H in an anisotropic trap, odd in z: a two-sided bound from Temple's inequality, and the terms that raise the lower bound

An electron moves at distance r from a charge 1 fixed at the origin, and at distance ρ from the z axis. A harmonic trap centred on the origin has frequency 0.5 along z and 1.5 across. E is the lowest level with angular momentum 0 about the z axis that is odd in z. In atomic units
  H = −∇²/2 + V, with V = −1/r + 9ρ²/8 + z²/8.
The task is to bound E from both sides, without a basis set. Proved bounds are rounded outwards at each step, starting from unrounded values. The window and the final percentages come from the printed energies, and a number after “at most” is rounded up.

The configurations are 0 ≤ ρ ≤ r, and V = −1/r + r²/8 + ρ². The lowest state is unique and has no nodes beyond those that its symmetry forces, so it is χ times a function of r and ρ, where χ = z. As ∇²χ = 0, ∇²(χf) = χΔf, where Δf = ∇²f + 2∇χ·∇f/χ. Then
  |∇r|² = 1, |∇ρ|² = 1, ∇r·∇ρ = ρ/r, Δr = 4/r, Δρ = 1/ρ.

Let E₁ be the next level among states of this form, or the start of their continuum if there is none. On these states (H − E)(H − E₁) ≥ 0, as no level lies between. For a trial state with mean ⟨H⟩ < E₁ and variance σ² = ⟨H²⟩ − ⟨H⟩², that gives
  ⟨H⟩ − σ²/(E₁ − ⟨H⟩) ≤ E ≤ ⟨H⟩ (Temple's inequality).
E₁ may be replaced by a proved lower bound that is still above ⟨H⟩, but not by a variational estimate, which is too high. So first bound E₁ from below.

Share the kinetic energy between K = −κ∇²/2 − 1/r and L = −η²∇²/2 + 9ρ²/8 + z²/8, with κ + η² = 1.
Take K first. This is hydrogen-like, with levels −1/(2κn²), and among all states with this symmetry there is one with n = 2 below those with n = 3. So its two lowest levels are at least K₀ = −1/(8κ) and K₁ = −1/(18κ).
Now take L. This is an oscillator with frequencies 1.5η across the axis and 0.5η along it. So its two lowest levels are at least L₀ = 2.25η and L₁ = 3.25η.
By Weyl's inequality, E₁ is at least K₁ + L₀ and at least K₀ + L₁. Scan η from 0 to 0.95 in steps of 0.05. Some of the results, including the best, are:
  η | K₁ + L₀ | K₀ + L₁
  0 | −0.06 | −0.13
  0.3 | 0.61 | 0.83
  0.6 | 1.26 | 1.75
  0.9 | 1.73 | 2.26
  0.85 | 1.71 | 2.31
The best is η = 0.85, which proves E₁ ≥ 2.31.

Another way is to use 1/r ≤ 1/|z|, and leave out the trap along z. The motions along and across the axis then separate. Along it, an odd state vanishes at z = 0, so it obeys the radial equation of a hydrogen-like s state, whose two lowest levels are −1/2 and −1/8. Across it, there is an oscillator of frequency 1.5, whose two lowest levels with this angular momentum are 1.5 and 4.5. Exciting one or the other gives at least 1.37 or 4.00, which proves E₁ ≥ 1.37.

The better of these is E₁ ≥ 2.31. Now take ψ = χP exp(−S). For any function g,
  H(χg exp(−S)) = χ(Wg + ∇S·∇g − Δg/2) exp(−S), with W = V + ΔS/2 − |∇S|²/2.
The variance is the mean square of Hψ/ψ − ⟨H⟩, the deviation of the local energy. Each round shows how much of it lies in a few regions, but chooses its term by scanning a fixed list of 14 terms for P and 3 for S, with S limited to three terms in all. A constant in a denominator is tried at two values, and the better is used. Terms are ranked by the lower bound that they give. The best term, one of the next four, the one with the lowest ⟨H⟩ and a few drawn at random are shortlisted and optimized more thoroughly, and the best of them is kept. A large variational calculation, which is no part of the proof, is done first to set the regions and the constants, to measure gains and to judge when to stop.
The tables below are only computed. Those of the shortlists use unrounded values, and leave out near-ties with the best. For each state that is kept, P is optimized again after S is rounded, and ⟨H⟩ and σ² are enclosed by quadrature with rigorous error bounds.

Start with S = 1.8r and P = 1. The local energy is
  W = 2.6/r − 1.62 + 0.125r² + ρ²,
so its mean and variance follow from those of its terms, which are shown rounded:
  term | mean | covariances with the terms so far
  1/r | 0.90000 | 0.2700
  r² | 2.3148 | −0.694, 4.644
  ρ² | 0.9259 | −0.2778, 1.858, 1.429
Then ⟨H⟩ ≈ 1.9353 and σ² ≤ 1.90. Temple's correction is at most 1.90/0.374 ≤ 5.09, which proves −3.16 ≤ E ≤ 1.936.

Round 1. Of four regions, which may overlap, those with the most variance are:
  region | probability | share of σ² | mean deviation there
  r < 0.8 | 17% | 38% | 1.3
  r > 2.5 | 5% | 32% | 1.9
  ρ > 1.2 | 20% | 40% | 1.1
With S = αr, some shortlisted terms for P have these values of ∇S·∇g − Δg/2:
  g = ρ⁴/r: −8ρ²/r + 5ρ⁴/r³ + 3αρ⁴/r²
  g = r: α − 2/r
  g = 1/(3 + r): 2/(r(3 + r)²) − α/(3 + r)² − 1/(3 + r)³
With all the parameters optimized again for each shortlisted term:
  term | its coefficient | ⟨H⟩ | σ² | lower bound
  ρ⁴/r in P | −0.025 | 1.8456 | 1.43 | −1.23
  r² − ρ² in S | no gain (meaning under about 1% of what is left to gain)
  r in P | 5.2 | 1.8119 | 0.732 | 0.34
  1/(3 + r) in P | −2.8 | 1.8187 | 0.784 | 0.22
  ρ² in S | 0.49 | 1.6341 | 0.218 | 1.311
Keep ρ² in S. Rounded, S = 1.1r + 0.5ρ² and P = 1.
Then ⟨H⟩ ≈ 1.6293 and σ² ≤ 0.219. Temple's correction is at most 0.219/0.680 ≤ 0.323, which proves 1.306 ≤ E ≤ 1.630.

Round 2. Of four regions, which may overlap, those with the most variance are:
  region | probability | share of σ² | mean deviation there
  r < 0.8 | 9% | 37% | 0.68
  r > 2.5 | 15% | 43% | 0.55
  ρ < 0.25 | 11% | 29% | 0.28
With S = αr + βρ², some shortlisted terms for P have these values of ∇S·∇g − Δg/2:
  g = ρ⁴: −8ρ² + 4αρ⁴/r + 8βρ⁴
  g = ρ²/(5 + r²): −2/(5 + r²) + 2αρ²/(r(5 + r²)) + 4βρ²/(5 + r²) + 9ρ²/(5 + r²)² − 2αrρ²/(5 + r²)² − 4βρ⁴/(5 + r²)² − 4r²ρ²/(5 + r²)³
  g = r²ρ²: −2r² − 9ρ² + 4αrρ² + 4βr²ρ² + 4βρ⁴
With all the parameters optimized again for each shortlisted term:
  term | its coefficient | ⟨H⟩ | σ² | lower bound
  r² in S | 0.23 | 1.560069 | 0.00140 | 1.55821
  ρ⁴ in P | −0.013 | 1.629957 | 0.206 | 1.327
  ρ²/(5 + r²) in P | 2.5 | 1.610725 | 0.148 | 1.400
  r²ρ² in P | −0.0080 | 1.620205 | 0.174 | 1.367
Keep r² in S. Rounded, S = 0.44r + 0.44ρ² + 0.23r² and P = 1.
Then ⟨H⟩ ≈ 1.560079 and σ² ≤ 0.00141. Temple's correction is at most 0.00141/0.749 ≤ 0.00189, which proves 1.55818 ≤ E ≤ 1.56008.

Round 3. Of four regions, which may overlap, those with the most variance are:
  region | probability | share of σ² | mean deviation there
  r > 2.5 | 6% | 24% | −0.015
  ρ < 0.25 | 10% | 21% | 0.025
  ρ > 1.2 | 10% | 24% | 0.012
With S = αr + βρ² + γr², some shortlisted terms for P have these values of ∇S·∇g − Δg/2:
  g = r² − ρ²: −3 + 2αr − 2αρ²/r + 4γr² − 4γρ²
  g = ρ⁴: −8ρ² + 4αρ⁴/r + 8βρ⁴ + 8γρ⁴
  g = rρ²: −2r − 4ρ²/r + 3αρ² + 4βrρ² + 2βρ⁴/r + 6γrρ²
With all the parameters optimized again for each shortlisted term:
  term | its coefficient | ⟨H⟩ | σ² | lower bound
  r² − ρ² in P | no gain
  ρ⁴ in P | −0.0038 | 1.5599928 | 9.80×10⁻⁴ | 1.55869
  ρ²/(5 + r²) in P | 0.47 | 1.5598167 | 1.50×10⁻⁴ | 1.559617
  rρ² in P | −0.017 | 1.5598296 | 2.80×10⁻⁴ | 1.559456
Keep ρ²/(5 + r²) in P. Rounded, S = 0.48r + 0.49ρ² + 0.214r² and P = 1 + 0.46ρ²/(5 + r²).
Then ⟨H⟩ ≈ 1.5598184 and σ² ≤ 1.53×10⁻⁴. Temple's correction is at most 1.53×10⁻⁴/0.750 ≤ 2.04×10⁻⁴, which proves 1.559614 ≤ E ≤ 1.559819.

Round 4. Of four regions, which may overlap, those with the most variance are:
  region | probability | share of σ² | mean deviation there
  r > 2.5 | 7% | 19% | 0.003
  ρ < 0.25 | 10% | 18% | −0.002
  ρ > 1.2 | 10% | 30% | −0.004
With S = αr + βρ² + γr², some shortlisted terms for P have these values of ∇S·∇g − Δg/2:
  g = ρ⁴/r²: −8ρ²/r² + 9ρ⁴/r⁴ + 2αρ⁴/r³ + 8βρ⁴/r² − 4βρ⁶/r⁴ + 4γρ⁴/r²
  g = r³: −9r + 3αr² + 6βrρ² + 6γr³
With all the parameters optimized again for each shortlisted term:
  term | its coefficient | ⟨H⟩ | σ² | lower bound
  ρ⁴/r² in P | 0.012 | 1.5598044 | 7.52×10⁻⁵ | 1.559704
  r³ in P | −0.0024 | 1.5598086 | 1.18×10⁻⁴ | 1.559652
  r² − ρ² in P | 0.042 | 1.5597976 | 6.03×10⁻⁵ | 1.559717
  ρ⁴ in P | 0.0035 | 1.5598089 | 9.64×10⁻⁵ | 1.559680
Keep r² − ρ² in P. Rounded, S = 0.496r + 0.456ρ² + 0.245r² and P = 1 + 0.52ρ²/(5 + r²) + 0.043(r² − ρ²).
Then ⟨H⟩ ≈ 1.55979781 and σ² ≤ 6.10×10⁻⁵. Temple's correction is at most 6.10×10⁻⁵/0.750 ≤ 8.14×10⁻⁵, which proves 1.5597164 ≤ E ≤ 1.5597979.

Round 5. Of four regions, which may overlap, those with the most variance are:
  region | probability | share of σ² | mean deviation there
  r < 0.8 | 7% | 26% | −0.002
  ρ < 0.25 | 10% | 13% | −0.0009
  ρ > 1.2 | 10% | 32% | −0.003
With S = αr + βρ² + γr², some shortlisted terms for P have these values of ∇S·∇g − Δg/2:
  g = ρ⁴/r: −8ρ²/r + 5ρ⁴/r³ + 3αρ⁴/r² + 8βρ⁴/r − 2βρ⁶/r³ + 6γρ⁴/r
  g = ρ²: −2 + 2αρ²/r + 4βρ² + 4γρ²
With all the parameters optimized again for each shortlisted term:
  term | its coefficient | ⟨H⟩ | σ² | lower bound
  ρ²/(1 + r²) in P | 0.026 | 1.5597975 | 4.74×10⁻⁵ | 1.559734
  ρ⁴/r in P | 0.0050 | 1.5597902 | 2.60×10⁻⁵ | 1.559756
  ρ² in P | −0.015 | 1.5597969 | 5.79×10⁻⁵ | 1.559720
Keep ρ⁴/r in P. Rounded, S = 0.496r + 0.468ρ² + 0.242r² and P = 1 + 0.56ρ²/(5 + r²) + 0.039(r² − ρ²) + 0.0052ρ⁴/r.
Then ⟨H⟩ ≈ 1.55979109 and σ² ≤ 2.73×10⁻⁵. Temple's correction is at most 2.73×10⁻⁵/0.750 ≤ 3.64×10⁻⁵, which proves 1.5597546 ≤ E ≤ 1.5597911.
Only five rounds were planned, so stop here.

The window is 3.7×10⁻⁵ wide. The large variational calculation gives E ≈ 1.5597883 and E₁ ≤ 2.74 (computed). So 92% of the window lies below E, and a better bound on E₁ could cut Temple's correction by at most 37%.